The order of the low levels of Be₂H⁷⁺ (line with spacings R and 3R/2, R = 0.8 bohr)

Two electrons move in the continuum around fixed nuclei: Be(1), Be(2) and H lie on a line in that order, with spacings R and 3R/2, where R = 0.8. In atomic units Ĥ = h₁ + h₂ + 1/r₁₂, with h = −∇²/2 − 4/r_Be(1) − 4/r_Be(2) − 1/r_H. Energies omit the nuclear repulsion, 16/0.8 + 4/1.2 + 4/2 ≈ 25.333. The point group is C∞v, of whose rotations about the z axis only multiples of 45° are used to sort the states. Levels are numbered 1¹Σ⁺, 2¹Σ⁺, … in each sector. How much of their order can be proved?

Bounds are rounded outwards (lower ones down, upper ones up). Gaps come from the printed numbers.

The states of h below −1.9 are counted by the eigenvalues above 1 of its Birman–Schwinger kernel. Expanding that in 1950 Sturmians, with a bound on the rest, shows that eigenvalue number 31 is at most 0.984, so there are only 30: 10×σ + 6×π + 3×δ + φ. Gaussian orbitals |i⟩ approximate those, and 3×σ + 2×π more allow for correlation. Bounds on their residuals prove h ≥ Σ eᵢ|i⟩⟨i| − 1.9(1 − P), where P projects on all 37. These are the main ones used below, with their radius about the centre of charge, their mean inverse distance from each kind of centre (which shows where they sit) and their e:

orbital | √⟨r²⟩ | ⟨1/r_Be(1)⟩ | ⟨1/r_Be(2)⟩ | ⟨1/r_H⟩ | e
1σ | 0.523 | 2.54 | 2.85 | 0.67 | −14.798
2σ | 0.636 | 2.95 | 2.66 | 0.67 | −11.921
1π | 0.919 | 1.25 | 1.31 | 0.61 | −6.665
3σ | 1.25 | 0.82 | 1.24 | 1.18 | −5.854
4σ | 1.3 | 1.19 | 0.99 | 0.82 | −5.086
5σ | 1.4 | 1.14 | 1.04 | 0.51 | −4.600

Without repulsion a configuration has its bare energy, the sum of its e. A state with an electron outside P is only known to lie above −14.798 − 1.9 = −16.698, a ceiling on every bound from these orbitals. Bazley's projection restores part of the repulsion: by Cauchy–Schwarz, 1/r₁₂ is at least the operator that is (Q r₁₂ Q)⁻¹ on a set Q of configurations and 0 elsewhere, so that replacement lowers every level. Here Q holds all 1369 products, and the true Ĥ in the same space gives upper bounds (24 s). Each gap is relative to the level's distance below the one-electron ion at −14.790.

level | leading configuration (uncertified) | its bare energy | lower | upper | gap
1¹Σ⁺ | (1σ)² 98% | −14.798 − 14.798 = −29.596 | −27.773 | −27.650 | 0.96%
1³Σ⁺ | 1σ 2σ over 99% | −14.798 − 11.921 = −26.719 | −25.519 | −25.481 | 0.36%
2¹Σ⁺ | 1σ 2σ 98% | −14.798 − 11.921 = −26.719 | −24.461 | −24.193 | 2.9%
3¹Σ⁺ | (2σ)² 96% | −11.921 − 11.921 = −23.842 | −22.104 | −21.903 | 2.8%
1³Π | 1σ 1π 99% | −14.798 − 6.665 = −21.463 | −20.370 | −20.335 | 0.63%
1¹Π | 1σ 1π 98% | −14.798 − 6.665 = −21.463 | −20.213 | −20.129 | 1.6%
2³Σ⁺ | 1σ 3σ 98% | −14.798 − 5.854 = −20.652 | −19.808 | −19.785 | 0.46%
4¹Σ⁺ | 1σ 3σ 97% | −14.798 − 5.854 = −20.652 | −19.708 | −19.652 | 1.2%
3³Σ⁺ | 1σ 4σ 94% | −14.798 − 5.086 = −19.884 | −19.031 | −18.996 | 0.83%
5¹Σ⁺ | 1σ 4σ 91% | −14.798 − 5.086 = −19.884 | −18.976 | −18.906 | 1.7%
4³Σ⁺ | 1σ 5σ 93% | −14.798 − 4.600 = −19.398 | −18.547 | −18.503 | 1.2%

The same calculation puts every other level at −18.479 or above, so exactly 5·1 + 1·2 + 4·3 + 1·6 = 25 states lie lower, counting each level's spin and spatial degeneracy. The proved order is 1¹Σ⁺ < 1³Σ⁺ < 2¹Σ⁺ < 3¹Σ⁺ < 1³Π < 1¹Π < 2³Σ⁺ < 4¹Σ⁺ < 3³Σ⁺ < 5¹Σ⁺ < 4³Σ⁺.

Separate Temple–Lehmann bounds with correlated Gaussians narrow 1¹Σ⁺ to [−27.657024, −27.6569763], 1³Σ⁺ to [−25.4830119, −25.4829683], 2¹Σ⁺ to [−24.21067, −24.21054], 3¹Σ⁺ to [−21.91734, −21.91702] and 1³Π to [−20.33923, −20.33815].

Where one configuration makes up at least half of both a triplet and a singlet of the same symmetry, the best of these enclosures test Hund's rule. The means are those of the pure configuration in each spin:

configuration | levels | ⟨r₁₂⟩ | ⟨1/r₁₂⟩ | singlet − triplet | lower level
1σ 2σ | 1³Σ⁺, 2¹Σ⁺ | 0.909, 0.517 | 1.23, 2.63 | [1.2722983, 1.2724719] | triplet
1σ 1π | 1³Π, 1¹Π | 1.01, 0.914 | 1.15, 1.41 | [0.12515, 0.21023] | triplet
1σ 3σ | 2³Σ⁺, 4¹Σ⁺ | 1.32, 1.30 | 0.892, 1.06 | [0.077, 0.156] | triplet
1σ 4σ | 3³Σ⁺, 5¹Σ⁺ | 1.27, 1.26 | 0.930, 1.04 | [0.020, 0.125] | triplet